Raising a lower bound with many small moment matrices: 8 electrons in 6 orbitals of oxaziridine with its N–H6 bond stretched to 1.15 Å

Oxaziridine (CH₃NO, SMILES C1NO1), with its N–H6 bond stretched from 1.02 to 1.15 Å. Bond lengths in Å: N–O 1.42. We keep 8 electrons in 6 atom-centred combinations of RHF/def2-SVP orbitals, and freeze the other 16. They are 1 = sp(N→O), 2 = sp(O→N), 3 = sp(N→H6), 4 = s(H6), 5 = sp(N), 6 = p(O).

Let a_p and b_p remove an up and a down electron from orbital p, and E_pq = a_p†a_q + b_p†b_q. Then H = Σ h_pq E_pq + ½ Σ (pq|rs) (E_pq E_rs − δ_qr E_ps) is defined by these rounded integrals, with h_pq = h_qp and (pq|rs) = (qp|rs) = (rs|pq). Any others are set to zero. That can drop small repulsion integrals, apart from their mean field, which we add to h. With that and the rounding, this H is only a model of the active space. Energies are in millihartree.
h11 = −4271, h22 = −4191, h33 = −4155, h44 = −2751, h55 = −3894, h66 = −3701, h12 = −433, h13 = −146, h14 = −69, h15 = −186, h16 = −2, h23 = −50, h24 = −11, h25 = −33, h26 = 1, h34 = −317, h35 = −114, h36 = 54, h45 = −114, h46 = −5, h56 = −58
(11|11) = 865, (11|22) = 506, (11|33) = 733, (11|44) = 379, (11|55) = 657, (11|66) = 402, (22|22) = 951, (22|33) = 391, (22|44) = 263, (22|55) = 360, (22|66) = 757, (33|33) = 919, (33|44) = 493, (33|55) = 641, (33|66) = 330, (44|44) = 764, (44|55) = 348, (44|66) = 242, (55|55) = 777, (55|66) = 308, (66|66) = 787
(12|12) = 15, (13|13) = 69, (15|15) = 69, (26|26) = 59, (34|34) = 16, (35|35) = 56, (45|45) = 8
(11|12) = 15, (11|13) = 29, (11|14) = 14, (11|15) = 51, (11|23) = 6, (11|25) = 6, (11|34) = −21, (11|45) = 18, (22|12) = 12, (22|13) = 29, (22|14) = 11, (22|15) = 42, (22|23) = −14, (22|24) = −10, (22|25) = −33, (22|35) = −18, (22|45) = 8, (33|12) = −8, (33|13) = 22, (33|14) = 6, (33|15) = −14, (33|16) = −7, (33|23) = 10, (33|25) = 15, (33|26) = −7, (33|35) = 47, (33|36) = 15, (44|13) = 11, (44|14) = −8, (44|15) = −16, (44|16) = −8, (44|23) = 6, (44|25) = 6, (44|26) = −10, (44|34) = 28, (44|35) = 32, (44|45) = −32, (55|12) = −9, (55|13) = −36, (55|14) = 13, (55|15) = 11, (55|16) = 6, (55|23) = 12, (55|25) = 20, (55|26) = 8, (55|34) = −23, (55|35) = 8, (55|36) = 6, (55|45) = 27, (66|13) = 20, (66|14) = 10, (66|15) = 31, (66|23) = −13, (66|24) = −6, (66|25) = −27, (66|35) = −17
(12|13) = 8, (12|15) = 10, (12|35) = −6, (13|15) = 13, (13|26) = −9, (14|15) = 6, (15|25) = −7, (15|26) = 7, (15|34) = −6, (15|35) = −21, (15|45) = 6, (25|35) = 6, (34|35) = 6, (35|45) = −8

E₀ is the lowest energy of this finite-basis H for 8 electrons with total spin 0. ⟨H⟩ is linear in the moments γ_pq = ⟨E_pq⟩ and Γ(pq|rs) = ⟨E_pq E_rs⟩ − δ_qr γ_ps, the spin-free one- and two-electron reduced density matrices (RDMs). As H is real, we can take the state to be real, with γ_pq = γ_qp and Γ(pq|rs) = Γ(rs|pq) = Γ(qp|sr). Minimizing ⟨H⟩ over all values of the moments that meet a chosen set of necessary conditions is a semidefinite program, and gives a lower bound (the variational 2-RDM method, or bootstrap).

Our operators are the excitations E_pq, the triplet excitations M_pq = √6 b_p†a_q, the singlet pairs S_pq = b_q a_p + b_p a_q, the triplet pairs T_pq = √6 a_q a_p, the hole pairs S† and T†, and c_p = √2 a_p and c†. The square roots only clear fractions. Averaging a state over all directions of its spin leaves γ and Γ unchanged, so we always do so, for trial states too. Then γ and Γ determine the averages of our operators' products. Normal ordering gives
⟨T_pq†T_rs⟩ = Γ(pr|qs) − Γ(ps|qr)
For holes, add 2δ_pq w_rs + 2δ_rs w_pq − δ_ps w_rq − δ_rq w_ps to each Γ(pq|rs), where w = δ − γ.

The N-representability conditions that we impose are:
- Sum rules, two for the number of electrons and one for the total spin: Σ γ_pp = 8, Σ_r Γ(pq|rr) = 7γ_pq and Σ_r Γ(pr|rq) = −2γ_pq.
- Box bounds: 0 ≤ γ_pp ≤ 2, 0 ≤ Γ(pp|qq) ≤ 4, and any other γ is within ±1 and Γ within ±2.
- ⟨A†A⟩ ≥ 0 for each single operator A above.
- The square O†O has ⟨O†O⟩ ≥ 0 for every real combination O of the operators in a chosen basis, so that their moment matrix ⟨A†B⟩ is positive semidefinite. It has a block for each type of operator, and the constant 1 counts as type E. Complete blocks give the P (S, T), Q (S†, T†) and G (E, M) conditions.

This H is small enough to diagonalize, so we do that first. To make a trial state, we take the main kets of the exact lowest state, and optimize and round their amplitudes. This trial state, which we don't normalize, gives an upper bound. In its kets, pq creates the singlet pair a_p†b_q† + a_q†b_p†, and pp creates a_p†b_p†.
ψ = 50|12 34 55 66⟩ + 49|22 33 55 66⟩ + 48|12 33 55 66⟩ + 45|22 34 55 66⟩ + 34|11 34 55 66⟩ + 31|11 33 55 66⟩ + 30|12 44 55 66⟩ + 25|22 44 55 66⟩ + 23|11 44 55 66⟩ + 8|22 33 46 55⟩ + 6|12 33 46 55⟩ − 5|22 36 44 55⟩ − 5|24 33 55 66⟩ − 4|12 36 44 55⟩ − 3|11 22 33 66⟩ − 3|11 22 34 66⟩ + 3|11 33 46 55⟩ − 3|14 33 55 66⟩ + 3|23 44 55 66⟩ − 2|11 22 55 66⟩ − 2|11 36 44 55⟩ − 2|12 33 44 66⟩ + 2|13 24 55 66⟩ + 2|13 44 55 66⟩ − 2|22 33 44 66⟩ − |11 22 34 55⟩ − |11 22 44 66⟩ + |11 24 33 66⟩ − |11 24 55 66⟩ − |11 25 34 66⟩ − |11 33 44 66⟩ − |12 33 45 66⟩ − |12 35 44 66⟩ − |14 22 33 66⟩ − |22 33 45 66⟩ − |22 35 44 66⟩
Its energy is U ≈ −19038.483, and its correlation energy, counted from the determinant of its most occupied natural orbitals, is 50. The orbitals hold 0.87, 1.13, 1.20, 0.82, 2.00 and 1.98 electrons. By the gap we mean U minus the lower bound, and by a gain or loss a rise or fall of the lower bound. We also solve with complete blocks beforehand, and use that bound and E₀ to judge our progress and decide when to stop.

We start with these operators in the basis:
Complete blocks: E, S†
The bound is then −19052.16.

Small matrices are cheaper than large ones, so instead of enlarging that basis we now choose small sets of operators of one type, and require each set's own moment matrix to be positive semidefinite. Sets may overlap. A step can start a new set, extend one, or merge two, and its cost is the number of new entries below the diagonal. At each step we look for moves that would rule out the current minimizer, and shortlist them by cheap estimates that use ψ. We try each candidate by solving again, and keep the one that gains most for its cost. Those that we show or work through are picked afterwards: the best of each sort of move, and a random sample of the others. Choices are made before rounding, and ties or very near ties are broken arbitrarily. Gains, losses and computed bounds follow from the rounded gaps, so a very small gain or loss shows as zero. Moments, matrix entries, weights and other diagnostics are each rounded from unrounded values, so they can disagree in the last digits, or show as zero when small. Numbers are computed in floating point unless they are called proved. Proved bounds are rounded outwards, and the windows between them come from the printed numbers, as do percentages. By the minimizer we mean the optimal moments, taken near their analytic centre if they aren't unique.

Steps 1 to 9, showing only what we keep:
step | gap | choice | cost | gain
1 | 13.68 | start {T12†, T23†} | 1 | 1.71
2 | 11.97 | start {M34, M44} | 1 | 0.62
3 | 11.35 | start {T23†, T26†} | 1 | 0.44
4 | 10.91 | start {M11, M12, M21} | 3 | 0.80
5 | 10.11 | add M34 to {M11, M12, M21} | 3 | 1.44
6 | 8.67 | start {T12†, T34†} | 1 | 0.18
7 | 8.49 | merge {M34, M44} and {M11, M12, M21, M34} | 3 | 0.47
8 | 8.02 | add T15† to {T12†, T23†} | 2 | 0.13
9 | 7.89 | start {T16†, T26†} | 1 | 0.09

The dual solution is a certificate: it writes ⟨H⟩ as the bound plus nonnegative terms, such as weighted squares. A term's slack is its value in ψ, so the slacks add up to the gap and show where the bound, or ψ, falls short. In a tight certificate, an operator's square can therefore have a large weight only if the operator nearly annihilates ψ. A certificate's split into squares isn't unique, so squares that we quote in different places can come from different splits.

Step 10. The gap is 7.80. We try 21 candidates, and show 8.
Terms with most slack, taking at most one from each block: the square of E22 − 0.87 E44 − 0.47 E21 − 0.49 + … with weight 146 has 1.3; the square of S55† + 0.52 S66† + 0.36 S34† − 0.36 S56† + … with weight 65 has 0.9; the square of M34 − 0.89 M11 − 0.65 M21 + 0.56 M44 + … with weight 36 has 0.41.
The off-diagonal moments that lower the minimizer's energy most, relative to ψ, are γ13 = 0.047 (0.037 in ψ; coefficient −292 in ⟨H⟩, counting every term with this moment), Γ(13|55) = 0.097 (0.075 in ψ; coefficient −72 in ⟨H⟩) and γ14 = −0.026 (−0.038 in ψ; coefficient −138 in ⟨H⟩).
candidate | a violated O | ⟨O†O⟩ | in ψ | cost | gain
add M14 to {M11, M12, M21, M34, M44} | M34 + 0.6 M44 + 0.42 M21 + 0.3 M11 + 0.05 M14 | −0.0028 | 0.0078 | 5 | 0.09
add M32 to {M11, M12, M21, M34, M44} | M11 + 0.96 M21 − 0.38 M12 + 0.05 M32 + 0.04 M44 | −0.0029 | 0.0039 | 5 | 0.09
add M45 to {M11, M12, M21, M34, M44} | M34 + 0.6 M44 + 0.04 M12 + 0.03 M45 | −0.0023 | 0.0064 | 5 | 0.15
add T14† to {T23†, T26†} | T26† − 0.4 T23† + 0.2 T14† | −0.0025 | 0.0044 | 2 | 0.10
add T56† to {T16†, T26†} | T56† − 0.9 T26† − 0.4 T16† | −0.0048 | 0.0016 | 2 | 0.04
start {M33, M34, M43} | M33 + 0.8 M43 − 0.4 M34 | −0.011 | 0.014 | 3 | 0.08
start {S33, S34, S44} | S34 − 0.9 S44 − 0.44 S33 | −0.010 | 0.0076 | 3 | 0.06
start {T14†, T23†, T34†} | T34† − 0.26 T23† + 0.2 T14† | −0.0033 | 0.0058 | 3 | 0.06
We add T14† to {T23†, T26†}.

Step 11. The gap is 7.70. We try 21 candidates, and show 6.
candidate | a violated O | ⟨O†O⟩ | in ψ | cost | gain
merge {T16†, T26†} and {T14†, T23†, T26†} | T16† + 0.43 T23† − 0.2 T14† | −0.0042 | 0.0054 | 2 | 0.08
add M35 to {M11, M12, M21, M34, M44} | M34 + 0.6 M44 + 0.04 M12 − 0.04 M35 | −0.0034 | 0.0061 | 5 | 0.21
add T56† to {T16†, T26†} | T56† − 0.9 T26† − 0.5 T16† | −0.0044 | 0.00072 | 2 | 0.03
add T16† to {T14†, T23†, T26†} | T16† + 0.43 T23† − 0.2 T14† | −0.0042 | 0.0054 | 3 | 0.08
add T56† to {T14†, T23†, T26†} | T26† − T56† − 0.1 T23† | −0.0050 | 0.00065 | 3 | 0.07
start {M33, M34, M43} | M33 + 0.8 M43 − 0.4 M34 | −0.012 | 0.014 | 3 | 0.09
We add M35 to {M11, M12, M21, M34, M44}.

Step 12. The gap is 7.49. We try 23 candidates, and show 8.
The minimizer has Γ(25|66) = 0.007 (−0.010 in ψ; coefficient −54 in ⟨H⟩) and γ22 = 1.134 (1.125 in ψ). For A = T26†, B = T56† and C = T23†,
⟨A†A⟩ = 6 − 3γ22 − 3γ66 + Γ(22|66) − Γ(26|62) = 0.0153
⟨A†B⟩ = −3γ25 + Γ(25|66) − Γ(26|65) = 0.0051, ⟨B†B⟩ = 6 − 3γ55 − 3γ66 + Γ(55|66) − Γ(56|65) = 0.0006
⟨A†C⟩ = −3γ36 + Γ(22|36) − Γ(23|62) = 0.126, ⟨B†C⟩ = Γ(25|36) − Γ(26|35) = 0.019, ⟨C†C⟩ = 6 − 3γ22 − 3γ33 + Γ(22|33) − Γ(23|32) = 1.05
So O = A − B − 0.1C has ⟨O†O⟩ = −0.0052, against 0.00065 in ψ.
candidate | a violated O | ⟨O†O⟩ | in ψ | cost | gain
merge {T16†, T26†} and {T14†, T23†, T26†} | T16† + 0.44 T23† − 0.2 T14† | −0.0046 | 0.0055 | 2 | 0.07
add M14 to {M11, M12, M21, M34, M35, M44} | M34 + 0.6 M44 + 0.05 M14 + 0.04 M12 − 0.04 M35 | −0.0024 | 0.0078 | 6 | 0.13
add M24 to {M11, M12, M21, M34, M35, M44} | M34 + 0.6 M44 + 0.42 M21 + 0.32 M11 − 0.05 M24 − 0.04 M35 | −0.0027 | 0.0078 | 6 | 0.10
add M31 to {M11, M12, M21, M34, M35, M44} | M11 + 0.96 M21 − 0.37 M12 + 0.06 M31 + 0.04 M44 | −0.0032 | 0.0032 | 6 | 0.11
add M42 to {M11, M12, M21, M34, M35, M44} | M11 + 0.94 M21 − 0.4 M12 − 0.07 M34 − 0.04 M42 | −0.0027 | 0.0043 | 6 | 0.09
add T56† to {T14†, T23†, T26†} | T26† − T56† − 0.1 T23† | −0.0052 | 0.00065 | 3 | 0.08
start {T14†, T16†, T23†} | T16† + 0.44 T23† − 0.2 T14† | −0.0046 | 0.0055 | 3 | 0.07
start {T34†, T56†} | T34† + T56† | −0.0041 | 0.0020 | 1 | 0.00
We merge {T16†, T26†} and {T14†, T23†, T26†}.

Step 13. The gap is 7.42. We try 21 candidates, and show 7.
Slack in each block or other part of the certificate, leaving out any that rounds to zero: E 4.2, M 0.6, S† 2.1, T† 0.5.
candidate | a violated O | ⟨O†O⟩ | in ψ | cost | gain
add M13 to {M11, M12, M21, M34, M35, M44} | M34 + 0.6 M44 + 0.04 M12 − 0.04 M35 + 0.03 M13 | −0.0020 | 0.0070 | 6 | 0.11
add M22 to {M11, M12, M21, M34, M35, M44} | M21 + 0.76 M11 − 0.65 M12 − 0.5 M22 + 0.05 M44 | −0.0044 | 0.0053 | 6 | 0.14
add M24 to {M11, M12, M21, M34, M35, M44} | M34 + 0.6 M44 + 0.4 M21 + 0.3 M11 − 0.05 M24 − 0.04 M35 | −0.0026 | 0.0075 | 6 | 0.10
add M31 to {M11, M12, M21, M34, M35, M44} | M11 + M21 − 0.37 M12 + 0.06 M31 + 0.04 M44 | −0.0027 | 0.0054 | 6 | 0.11
add T56† to {T14†, T16†, T23†, T26†} | T56† − 0.9 T26† + 0.1 T23† | −0.0049 | 0.00038 | 4 | 0.11
start {T15†, T56†} | T56† − 0.4 T15† | −0.0012 | 0.00045 | 1 | 0.01
start {T23†, T26†, T56†} | T56† − 0.9 T26† + 0.1 T23† | −0.0049 | 0.00038 | 3 | 0.07
We add T56† to {T14†, T16†, T23†, T26†}.

Step 14. The gap is 7.31. We try 21 candidates, and show 8.
candidate | a violated O | ⟨O†O⟩ | in ψ | cost | gain
merge {T12†, T34†} and {T14†, T16†, T23†, T26†, T56†} | T34† + 0.5 T56† − 0.4 T16† − 0.4 T23† + 0.23 T14† + 0.1 T26† | −0.0092 | 0.0074 | 10 | 0.20
add M22 to {M11, M12, M21, M34, M35, M44} | M21 + 0.78 M11 − 0.65 M12 − 0.5 M22 + 0.05 M44 | −0.0050 | 0.0032 | 6 | 0.13
add M32 to {M11, M12, M21, M34, M35, M44} | M11 + 0.95 M21 − 0.4 M12 + 0.05 M32 + 0.04 M44 | −0.0022 | 0.0048 | 6 | 0.09
add M41 to {M11, M12, M21, M34, M35, M44} | M11 + 0.94 M21 − 0.4 M12 − 0.1 M34 − 0.05 M41 | −0.0021 | 0.0058 | 6 | 0.09
add M42 to {M11, M12, M21, M34, M35, M44} | M11 + 0.94 M21 − 0.4 M12 − 0.07 M34 − 0.04 M42 | −0.0024 | 0.0043 | 6 | 0.08
add T56† to {T12†, T34†} | T56† + 0.9 T34† | −0.0053 | 0.0016 | 2 | 0.01
add T34† to {T14†, T16†, T23†, T26†, T56†} | T56† + 0.9 T34† | −0.0053 | 0.0016 | 5 | 0.08
start {T14†, T23†, T34†} | T34† − 0.3 T23† + 0.22 T14† | −0.0034 | 0.0069 | 3 | 0.06
We add M22 to {M11, M12, M21, M34, M35, M44}.

Step 15. The gap is 7.18. We try 19 candidates, and show 7.
The minimizer has Γ(35|46) = −0.012 (0.000 in ψ; coefficient 0 in ⟨H⟩) and Γ(55|66) = 3.944 (3.962 in ψ). For A = T34† and B = T56†,
⟨A†A⟩ = 6 − 3γ33 − 3γ44 + Γ(33|44) − Γ(34|43) = 0.0008
⟨A†B⟩ = Γ(35|46) − Γ(36|45) = −0.0037, ⟨B†B⟩ = 6 − 3γ55 − 3γ66 + Γ(55|66) − Γ(56|65) = 0.0005
So O = A + B has ⟨O†O⟩ = −0.0061, against 0.0020 in ψ.
candidate | a violated O | ⟨O†O⟩ | in ψ | cost | gain
merge {T12†, T34†} and {T14†, T16†, T23†, T26†, T56†} | T34† + 0.5 T56† − 0.4 T16† − 0.4 T23† + 0.23 T14† + 0.1 T26† | −0.010 | 0.0074 | 10 | 0.23
add M13 to {M11, M12, M21, M22, M34, M35, M44} | M34 + 0.6 M44 + 0.36 M21 − 0.28 M22 + 0.05 M13 − 0.04 M35 | −0.0048 | 0.0093 | 7 | 0.14
add M14 to {M11, M12, M21, M22, M34, M35, M44} | M34 + 0.6 M44 + 0.35 M21 − 0.27 M22 + 0.07 M14 − 0.04 M35 | −0.0054 | 0.010 | 7 | 0.16
add M63 to {M11, M12, M21, M22, M34, M35, M44} | M21 + 0.94 M11 − 0.9 M63 − 0.3 M12 − 0.1 M44 | −0.0057 | 0.0095 | 7 | 0.13
add T46† to {T12†, T34†} | T46† − 0.8 T34† − 0.7 T12† | −0.0042 | 0.0055 | 2 | 0.02
add T56† to {T12†, T34†} | T34† + T56† | −0.0061 | 0.0020 | 2 | 0.02
start {T34†, T56†} | T34† + T56† | −0.0061 | 0.0020 | 1 | 0.01
We add M14 to {M11, M12, M21, M22, M34, M35, M44}.

Step 16. The gap is 7.02. We try 18 candidates, and show 6.
The minimizer has Γ(12|66) = 1.899 (1.914 in ψ; coefficient 0 in ⟨H⟩) and γ22 = 1.133 (1.125 in ψ). For A = T16†, B = T26† and C = T13†,
⟨A†A⟩ = 6 − 3γ11 − 3γ66 + Γ(11|66) − Γ(16|61) = 0.03546
⟨A†B⟩ = −3γ12 + Γ(12|66) − Γ(16|62) = −0.02317, ⟨B†B⟩ = 6 − 3γ22 − 3γ66 + Γ(22|66) − Γ(26|62) = 0.0152
⟨A†C⟩ = −3γ36 + Γ(11|36) − Γ(13|61) = 0.2125, ⟨B†C⟩ = Γ(12|36) − Γ(16|32) = −0.1295, ⟨C†C⟩ = 6 − 3γ11 − 3γ33 + Γ(11|33) − Γ(13|31) = 1.34
So O = A + 0.8B − 0.08C has ⟨O†O⟩ = −0.00073, against 0.00015 in ψ.
candidate | a violated O | ⟨O†O⟩ | in ψ | cost | gain
merge {T12†, T34†} and {T14†, T16†, T23†, T26†, T56†} | T34† + 0.6 T56† − 0.5 T16† − 0.4 T23† + 0.2 T14† + 0.1 T26† | −0.0080 | 0.0075 | 10 | 0.17
merge {T12†, T15†, T23†} and {T14†, T16†, T23†, T26†, T56†} | T12† − 0.6 T16† − 0.5 T23† + 0.5 T26† + 0.2 T56† + 0.16 T14† | −0.0047 | 0.0050 | 8 | 0.07
add T56† to {T12†, T34†} | T34† + T56† | −0.0056 | 0.0020 | 2 | 0.02
add T13† to {T14†, T16†, T23†, T26†, T56†} | T16† + T26† − 0.2 T13† − 0.12 T14† | −0.0023 | 0.0018 | 5 | 0.08
add T34† to {T14†, T16†, T23†, T26†, T56†} | T34† + T56† | −0.0056 | 0.0020 | 5 | 0.05
start {T12†, T23†, T46†} | T12† − 0.8 T46† − 0.1 T23† | −0.0053 | 0.0012 | 3 | 0.04
We merge {T12†, T34†} and {T14†, T16†, T23†, T26†, T56†}.

Step 17. The gap is 6.85. We try 19 candidates, and show 8.
The minimizer has Γ(55|66) = 3.946 (3.962 in ψ) and Γ(35|66) = 0.019 (0.009 in ψ; coefficient −34 in ⟨H⟩). For A = T56† and B = T36†,
⟨A†A⟩ = 6 − 3γ55 − 3γ66 + Γ(55|66) − Γ(56|65) = 0.0011
⟨A†B⟩ = −3γ35 + Γ(35|66) − Γ(36|65) = 0.0023, ⟨B†B⟩ = 6 − 3γ33 − 3γ66 + Γ(33|66) − Γ(36|63) = 0.0020
So O = A − 0.8B has ⟨O†O⟩ = −0.0013, against 0.00014 in ψ.
candidate | a violated O | ⟨O†O⟩ | in ψ | cost | gain
merge {T12†, T15†, T23†} and {T12†, T14†, T16†, T23†, T26†, T34†, T56†} | T16† + 0.7 T15† − 0.7 T56† + 0.6 T34† + 0.4 T26† + 0.1 T14† | −0.0025 | 0.0022 | 5 | 0.05
add M25 to {M11, M12, M14, M21, M22, M34, M35, M44} | M21 + 0.8 M11 − 0.59 M12 − 0.41 M22 − 0.1 M34 − 0.04 M25 | −0.0031 | 0.0073 | 8 | 0.12
add M43 to {M11, M12, M14, M21, M22, M34, M35, M44} | M21 − 0.62 M22 + 0.44 M11 − 0.43 M12 + 0.24 M43 − 0.2 M44 | −0.0026 | 0.0068 | 8 | 0.08
add M45 to {M11, M12, M14, M21, M22, M34, M35, M44} | M34 + 0.6 M44 − 0.11 M35 − 0.06 M45 + 0.04 M12 + 0.025 M14 | −0.00019 | 0.0059 | 8 | 0.06
add T46† to {T12†, T15†, T23†} | T12† − 0.7 T46† − 0.1 T23† | −0.0037 | 0.0012 | 3 | 0.04
start {T12†, T26†, T35†} | T12† − 0.8 T26† + 0.6 T35† | −0.0032 | 0.0017 | 3 | 0.03
start {T34†, T35†} | T34† − 0.5 T35† | −0.0012 | 0.0026 | 1 | 0.01
start {T36†, T56†} | T56† − 0.8 T36† | −0.0013 | 0.00014 | 1 | 0.01
We add M25 to {M11, M12, M14, M21, M22, M34, M35, M44}.

Step 18. The gap is 6.73. We try 20 candidates, and show 9.
candidate | a violated O | ⟨O†O⟩ | in ψ | cost | gain
merge {T12†, T15†, T23†} and {T12†, T14†, T16†, T23†, T26†, T34†, T56†} | T16† + 0.8 T15† + 0.7 T34† − 0.6 T56† + 0.3 T26† + 0.1 T14† | −0.0025 | 0.0027 | 5 | 0.04
add M24 to {M11, M12, M14, M21, M22, M25, M34, M35, M44} | (no short one found with round coefficients and a sizeable violation) | – | – | 9 | 0.05
add M63 to {M11, M12, M14, M21, M22, M25, M34, M35, M44} | M63 − 0.66 M21 + 0.6 M34 + 0.47 M44 − 0.42 M11 | −0.0027 | 0.0082 | 9 | 0.10
add T36† to {T12†, T15†, T23†} | T12† − 0.6 T36† − 0.1 T23† | −0.0012 | 0.0012 | 3 | 0.01
add T46† to {T12†, T15†, T23†} | T12† − 0.7 T46† − 0.1 T23† | −0.0039 | 0.0012 | 3 | 0.04
add T13† to {T12†, T14†, T16†, T23†, T26†, T34†, T56†} | T16† + T26† − 0.2 T13† − 0.11 T14† | −0.0019 | 0.0018 | 7 | 0.10
add T24† to {T12†, T14†, T16†, T23†, T26†, T34†, T56†} | T34† + 0.17 T14† − 0.1 T23† + 0.1 T24† | −0.00080 | 0.0035 | 7 | 0.07
add T46† to {T12†, T14†, T16†, T23†, T26†, T34†, T56†} | T12† − 0.7 T46† − 0.1 T23† | −0.0039 | 0.0012 | 7 | 0.04
start {T15†, T34†, T35†} | T34† − T35† + 0.8 T15† | −0.0065 | 0.0058 | 3 | 0.02
We add T13† to {T12†, T14†, T16†, T23†, T26†, T34†, T56†}.

Step 19. The gap is 6.63. We try 18 candidates, and show 8.
candidate | a violated O | ⟨O†O⟩ | in ψ | cost | gain
merge {T12†, T15†, T23†} and {T12†, T13†, T14†, T16†, T23†, T26†, T34†, T56†} | (no short one found with round coefficients and a sizeable violation) | – | – | 6 | 0.04
add M24 to {M11, M12, M14, M21, M22, M25, M34, M35, M44} | (no short one found with round coefficients and a sizeable violation) | – | – | 9 | 0.05
add M63 to {M11, M12, M14, M21, M22, M25, M34, M35, M44} | M21 + 0.76 M11 − 0.5 M12 − 0.5 M63 − 0.4 M22 − 0.03 M25 | −0.0037 | 0.0050 | 9 | 0.13
add T45† to {T12†, T13†, T14†, T16†, T23†, T26†, T34†, T56†} | T34† − 0.8 T26† − 0.5 T45† + 0.08 T14† | −0.0031 | 0.0041 | 8 | 0.09
add T46† to {T12†, T13†, T14†, T16†, T23†, T26†, T34†, T56†} | T12† − 0.7 T46† − 0.1 T23† | −0.0030 | 0.0012 | 8 | 0.03
start {T12†, T15†, T35†} | T15† − 0.9 T35† − 0.4 T12† | −0.0027 | 0.0048 | 3 | 0.01
start {T34†, T36†, T56†} | T36† − T56† − 0.7 T34† | −0.0052 | 0.0012 | 3 | 0.02
start {T36†, T56†} | T56† − 0.8 T36† | −0.0022 | 0.00014 | 1 | 0.01
We add M63 to {M11, M12, M14, M21, M22, M25, M34, M35, M44}.

Steps 20 to 28, showing only what we keep:
step | gap | choice | cost | gain
20 | 6.50 | add T35† to {T12†, T15†, T23†} | 3 | 0.04
21 | 6.46 | add T24† to {T12†, T13†, T14†, T16†, T23†, T26†, T34†, T56†} | 8 | 0.10
22 | 6.36 | start {T12†, T16†, T46†} | 3 | 0.05
23 | 6.31 | merge {T12†, T15†, T23†, T35†} and {T12†, T13†, T14†, T16†, T23†, T24†, T26†, T34†, T56†} | 14 | 0.10
24 | 6.21 | add M24 to {M11, M12, M14, M21, M22, M25, M34, M35, M44, M63} | 10 | 0.06
25 | 6.15 | add T45† to {T12†, T13†, T14†, T15†, T16†, T23†, T24†, T26†, T34†, T35†, T56†} | 11 | 0.06
26 | 6.09 | add M45 to {M11, M12, M14, M21, M22, M24, M25, M34, M35, M44, M63} | 11 | 0.06
27 | 6.03 | add M55 to {M11, M12, M14, M21, M22, M24, M25, M34, M35, M44, M45, M63} | 12 | 0.09
28 | 5.94 | add M52 to {M11, M12, M14, M21, M22, M24, M25, M34, M35, M44, M45, M55, M63} | 13 | 0.07

We stop here to keep the program small. We end with 3 sets and 160 entries, for which the bound is −19044.35 and the gap is 5.87:
set | loss if removed
M11, M12, M14, M21, M22, M24, M25, M34, M35, M44, M45, M52, M55, M63 | 3.98
T12†, T16†, T46† | 0.04
T12†, T13†, T14†, T15†, T16†, T23†, T24†, T26†, T34†, T35†, T45†, T56† | 2.04
Merging all the sets of each type would take 169 entries and leave a gap of 5.85.

Completing every block, which gives all of P, Q and G, would leave a gap of 4.39. Adding the T1 and T2 conditions as well, ⟨O†O + OO†⟩ ≥ 0 for every cubic O, would leave 2.122.

The sum-of-squares certificate for the conditions that we chose, rounded to rational numbers and verified in exact arithmetic, proves E₀ ≥ −19044.36. These are some of its main squares:
weight | operator | slack
297 | E22 − 0.6 E21 + 0.45 E66 − 1.25 + … | 0.7
279 | E44 + 0.51 E34 − 0.32 E43 − 1.1 + … | 0.7
95 | S34† + 0.82 S44† + 0.54 S46† + 0.43 S33† + … | 0.3
72 | E33 + 0.49 E53 − 0.48 E34 − 0.82 + … | 0.4
62 | M34 + 0.61 M44 − 0.27 M55 − 0.24 M11 + … | 0.4
41 | M21 + 0.7 M11 − 0.58 M12 − 0.52 M22 + … | 0.1
The operator E22 − 1.1 E21 takes an electron from the antibonding combination of sp(O→N) and sp(N→O), φ2 − 1.1φ1 (where φ_p is orbital p), which holds only 0.03 electrons. So its square averages to only 0.079 in ψ, against 1.7 for E22 alone.
The operator E44 − 0.8 E43 takes an electron from the antibonding combination of s(H6) and sp(N→H6), φ4 − 0.8φ3, which holds only 0.05 electrons. So its square averages to only 0.091 in ψ, against 1.1 for E44 alone.
The operator S34† + 0.8 S44† puts an electron into the bonding combination of sp(N→H6) and s(H6), φ3 + 0.8φ4, which already holds 1.97 electrons. So its square averages to only 0.051 in ψ, against 1.2 for S34† alone.

With the trial state, we have proved −19044.36 ≤ E₀ ≤ −19038.48, a window of 5.88, or 12% of ψ's correlation energy. Our earlier diagonalization gave E₀ ≈ −19040.58, so the lower bound is off by 3.78 and the upper by 2.10.